Local energies of the spin-(1, ½) XXZ two-leg ladder with biquadratic exchange

Each cell n ∈ ℤ has spins aₙ and bₙ of lengths 1 and ½ (ħ = 1), and

H = Σₙ [−(aˣₙaˣₙ₊₁ + aʸₙaʸₙ₊₁) − (bˣₙbˣₙ₊₁ + bʸₙbʸₙ₊₁) − 3 (aᶻₙaᶻₙ₊₁ + bᶻₙbᶻₙ₊₁) + aˣₙbˣₙ + aʸₙbʸₙ + 3 aᶻₙbᶻₙ + (aₙ·aₙ₊₁)²].

Bound the ground-state energy per cell, e, by Barta's inequality with Jastrow functions.

Bounds are rounded outwards (lower ones down, upper ones up). Gaps come from the printed bounds.

No pattern of turns by π about z, repeating every one or two cells, makes all off-diagonal elements negative. So replace each by minus its size, which gives an energy e′ ≤ e. The gaps below include e − e′. The ground state is then nonnegative, so for any ψ > 0, e′ is an average of the local energy Hψ/ψ per cell over configurations, and at least its minimum. For spins of length s and z component m, put ψ = φ Π √binomial(2s, s + m). A step from m to m ± 1 then contributes s ∓ m in place of a square root. A pattern lists the sites in the order a₁, b₁, a₂, … and repeats. In patterns, +, 0 and − are m = 1, 0 and −1.

For φ = 1 the local energy is −1.25 on +↑, −5.25 on +↓, −2.25 on +↑+↓ and −0.25 on +↑0↑, and a search of all patterns finds nothing lower than −5.25.

For φ = Πₙ u^((aᶻₙ)²), lowering aᶻₙ and raising aᶻₙ₊₁ multiplies φ by u^(−2aᶻₙ + 2aᶻₙ₊₁ + 2); lowering bᶻₙ and raising bᶻₙ₊₁, by 1; lowering aᶻₙ and raising bᶻₙ, by u^(−2aᶻₙ + 1); lowering aᶻₙ twice and raising aᶻₙ₊₁ twice, by 1 (with the values before the move).

pattern | local energy | at u = 8/5
+↑ | −1.25 | −1.2500
+↓ | −4.25 − u⁻¹ | −4.8750
0↑ | 1.25 − 0.5u − 2u² | −4.6700
+↑+↓ | −1.75 − 0.5u⁻¹ | −2.0625
0↑0↓ | 2.25 − 0.5u − 2u² | −3.6700

Each piece of the local energy depends on at most three consecutive spins, so a configuration is a path through overlapping words, and the lowest is a cycle. The table shows a few, including the lowest from a search of them all, the pattern +↓, so e ≥ −4.875.

For φ = Πₙ u^((aᶻₙ)²) v^(2 aᶻₙbᶻₙ) w^(2 bᶻₙaᶻₙ₊₁), lowering aᶻₙ and raising aᶻₙ₊₁ multiplies φ by u^(−2aᶻₙ + 2aᶻₙ₊₁ + 2) v^(−2bᶻₙ + 2bᶻₙ₊₁) w^(−2bᶻₙ₋₁ + 2bᶻₙ); lowering bᶻₙ and raising bᶻₙ₊₁, by v^(−2aᶻₙ + 2aᶻₙ₊₁) w^(−2aᶻₙ₊₁ + 2aᶻₙ₊₂); lowering aᶻₙ and raising bᶻₙ, by u^(−2aᶻₙ + 1) v^(2aᶻₙ − 1) w^(−2bᶻₙ₋₁ + 2aᶻₙ₊₁); lowering aᶻₙ twice and raising aᶻₙ₊₁ twice, by v^(−4bᶻₙ + 4bᶻₙ₊₁) w^(−4bᶻₙ₋₁ + 4bᶻₙ).

pattern | local energy | at u = 7/5, v = 2/3, w = 5/7
+↑ | −1.25 | −1.2500
+↓ | −4.25 − u⁻¹vw³ | −4.42354
0↑ | 1.25 − 0.5uv⁻¹w − 2u² | −3.4200
+↑+↓ | −1.75 − 0.5u⁻¹vw | −1.9201
+↑−↓−↑ | 41/12 − (4/3)(u⁻²v⁻² + u⁻²w⁻²) − (1/3)u⁻¹vw⁻³ − 0.5(v⁻⁴ + w⁻⁴) | −4.3349
+↑+↓−↓−↑ | 1.5 − 2u⁻²w⁻² − 0.5u⁻¹vw⁻³ − 0.75w⁻⁴ | −4.0345
0↑0↑0↓0↓ | 1.75 − 0.25(uv⁻¹w⁻¹ + uv⁻¹w) − 0.5(u²v⁻² + u²w⁻² + u²w² + u²v²) | −4.4214

With words of five spins, the search finds no cycle below the pattern +↓, so e ≥ −4.4236.

A matrix-product state of bond dimension 16 gives e ≤ −4.299128. Each row below optimizes one factor for every product of z components of its type and of even degree. Distances count places in the order above. The factors printed above were simplified, so a row of the same type can do better. A gap is the distance to −4.299128 as a fraction of that bound's depth below the infinite-temperature energy of 4/3.

products | factors | e ≥ | gap | some lowest patterns | time
one site | 1 | −4.865 | 10% | +↓, 0↑ | 0.01 s
pairs, distance ≤ 1 | 3 | −4.416 | 2.1% | +↓, +↑−↓−↑, +↑+↓−↓−↑ | 0.01 s
pairs, distance ≤ 2 | 5 | −4.335 | 0.64% | +↓, −↑, +↓0↑ | 0.03 s
pairs, distance ≤ 3 | 7 | −4.3077 | 0.15% | +↓, −↑, 0↑0↓ | 0.09 s
pairs, distance ≤ 4 | 9 | −4.3076 | 0.15% | +↓, −↑, 0↑0↓ | 0.4 s
degree ≤ 4, distance ≤ 2 | 9 | −4.317 | 0.32% | +↓, 0↓, −↑ | 0.06 s
degree ≤ 4, distance ≤ 3 | 19 | −4.29993 | 0.014% | +↓, −↑, 0↓−↑−↑ | 0.7 s

So local energies and that state give −4.29993 ≤ e ≤ −4.299128. The lower bound comes from the optimized factors of the row “degree ≤ 4, distance ≤ 3”, by a separate certificate that is not printed. For comparison, locally translation-invariant density matrices on seven spins give e ≥ −4.299150 (1 s), a gap of 0.000022, which is 36 times narrower than the 0.000802 of local energies. Altogether, with those density matrices, −4.299150 ≤ e ≤ −4.299128.